Temple's bound with a proved gap for an 11-site piece of the triangular lattice in the Hubbard model

The sites, with one orbital each, lie on a triangular grid:

   1   2
 3   4   5   6
   7   8       9
        10  11

The 17 nearest-neighbour bonds are 1–2, 3–4–5–6, 7–8, 10–11, 1–3, 1–4, 2–4, 2–5, 3–7, 4–7, 4–8, 5–8, 6–9, 8–10 and 9–11. The Hamiltonian is H = −t Σ hᵢⱼ + U Σ nᵢ↑nᵢ↓, where hᵢⱼ = Σσ (c†ᵢσ cⱼσ + h.c.) hops along a bond. Here t = 1 and U = 3, so energies are in units of t.

With five electrons and total spin 1/2, this finite lattice model has 5,445 multiplets, with energies E₀ ≤ E₁ ≤ …. We bound E₀ from both sides, using only products of the Hamiltonian with vectors.

Bounds are rounded outwards: lower ones (including Temple's ρ) down, and upper ones (the mean energies) up. Differences and percentages come from the printed numbers.

Temple's inequality says that a state with mean energy m and variance σ² gives E₀ ≥ m − σ²/(ρ − m), provided that m < ρ ≤ E₁. It follows from ⟨(H − E₀)(H − ρ)⟩ ≥ 0. A Ritz value for E₁ is an upper bound, so it can't serve as ρ. But the repulsion is positive, so no level Eⱼ falls as U grows, and at U = 0 all are known. The one-electron levels are −3.7195, −1.8118, −1.3028, −1, −0.6180, 0.5529, 1, 1.2232, 1.6180, 1.7552 and 2.3028. Listing their occupations from the lowest up, the free doublets begin:

level | occupations | energy
E₀ | 221 | −12.3654
E₁ | 2201 | −12.0626
E₂ | 212 | −11.8564
E₃ | 22001 | −11.6806
E₄–E₅ | 2111 | −11.5536
E₆ | 2102 | −11.2508
E₇–E₈ | 21101 | −11.1716
E₉ | 2021 | −11.0446
E₁₀–E₁₁ | 21011 | −10.8688
E₁₂ | 2012 | −10.7418
E₁₃ | 20201 | −10.6626
E₁₄ | 220001 | −10.5097
E₁₅ | 21002 | −10.4868
E₁₆–E₁₇ | 20111 | −10.3598
E₁₈ | 2200001 | −10.0626

The free E₁ gives ρ = −12.063, but at U = 3 the best trial state has m = −11.203194, which is above it. So start from E₁₈ ≥ −10.063 and raise U in steps, with the start and the steps planned from the numerical low spectrum up to the final U. Eⱼ ≥ x means that at most j levels lie below x, so finding i of them in a window under x leaves at most j − i below the window, there and at all larger U. Residuals verify each value to 10⁻⁴ (0.3 s in all, without the planning).

U | known | eigenvalues found below that | conclusion
0.45 | E₁₈ ≥ −10.063 | −10.0710, −10.1337, −10.2378, −10.2804, −10.3933, −10.4738, −10.5924, −10.6457 | E₁₀ ≥ −10.646
0.7 | E₁₀ ≥ −10.646 | −10.6607, −10.7458, −10.7951, −10.8444 | E₆ ≥ −10.845
1.25 | E₆ ≥ −10.845 | −10.8627, −10.9459 | E₄ ≥ −10.946
1.7 | E₄ ≥ −10.946 | −10.9556 | E₃ ≥ −10.956
2.1 | E₃ ≥ −10.956 | −10.9788 | E₂ ≥ −10.979
2.6 | E₂ ≥ −10.979 | −10.9914 | E₁ ≥ −10.992

So ρ = −10.992 is valid at U = 3, whereas such a chain from E₁₄ or E₁₆ is estimated to end near −11.14. The trial states are Lanczos vectors grown from the free ground doublet, which has Σ⟨nᵢ↑nᵢ↓⟩ = 2×0.0324 + 2×0.0315 + 0.0954 + 2×0.0537 + 2×0.0510 + 2×0.0581 = 0.5488, and so m ≈ −12.3654 + 3×0.5488. The tridiagonal matrix begins with −10.72, −2.62, −0.65, 0.68, −0.57 on its diagonal and 1.83, 3.34, 5.55, 5.67 beside it. Lehmann's bound is Temple's for the vector of the same Krylov space that makes it highest. Widths are shares of the 0.484 that m gains in all.

Lanczos steps | m ≥ E₀ | σ² | ρ − m | Temple | width | Lehmann | width
0 | −10.719 | 3.34 | −0.273 | no bound | – | no bound | –
1 | −11.1129 | 0.493 | 0.1209 | −15.2 | 844% | −14.9 | 782%
2 | −11.165 | 0.173 | 0.173 | −12.17 | 208% | −11.90 | 152%
3 | −11.185 | 0.0748 | 0.193 | −11.58 | 82% | −11.43 | 51%
4 | −11.196 | 0.0289 | 0.204 | −11.34 | 30% | −11.284 | 18%
6 | −11.2015 | 0.00515 | 0.2095 | −11.227 | 5.3% | −11.216 | 3.0%
8 | −11.2026 | 0.00175 | 0.2106 | −11.2110 | 1.7% | −11.2063 | 0.76%
10 | −11.2030 | 0.000645 | 0.2110 | −11.2061 | 0.64% | −11.2043 | 0.27%
12 | −11.203147 | 0.000190 | 0.211147 | −11.20405 | 0.19% | −11.20353 | 0.079%
15 | −11.203185 | 0.000027 | 0.211185 | −11.20332 | 0.028% | −11.203240 | 0.011%
20 | −11.203194 | 0.0000011 | 0.211194 | −11.203200 | 0.0012% | −11.203198 | 0.00083%

Taking E₀ ≈ −11.203194, after three steps the upper bound is off by 0.018 and Temple's by 0.38. The inequality allows the admixed states to sit at ρ, 0.211 above E₀, while their typical excitation energy σ²/(m − E₀) is 0.0748/0.018 ≈ 4.2. The numerical E₁ ≈ −10.886 in place of ρ would narrow Temple's last bracket by a factor of 1.50. Temple's last bound is −11.203200, and Lehmann's best gives −11.203198 ≤ E₀ ≤ −11.203194. This doublet is nondegenerate, with the next at least 0.211194 higher.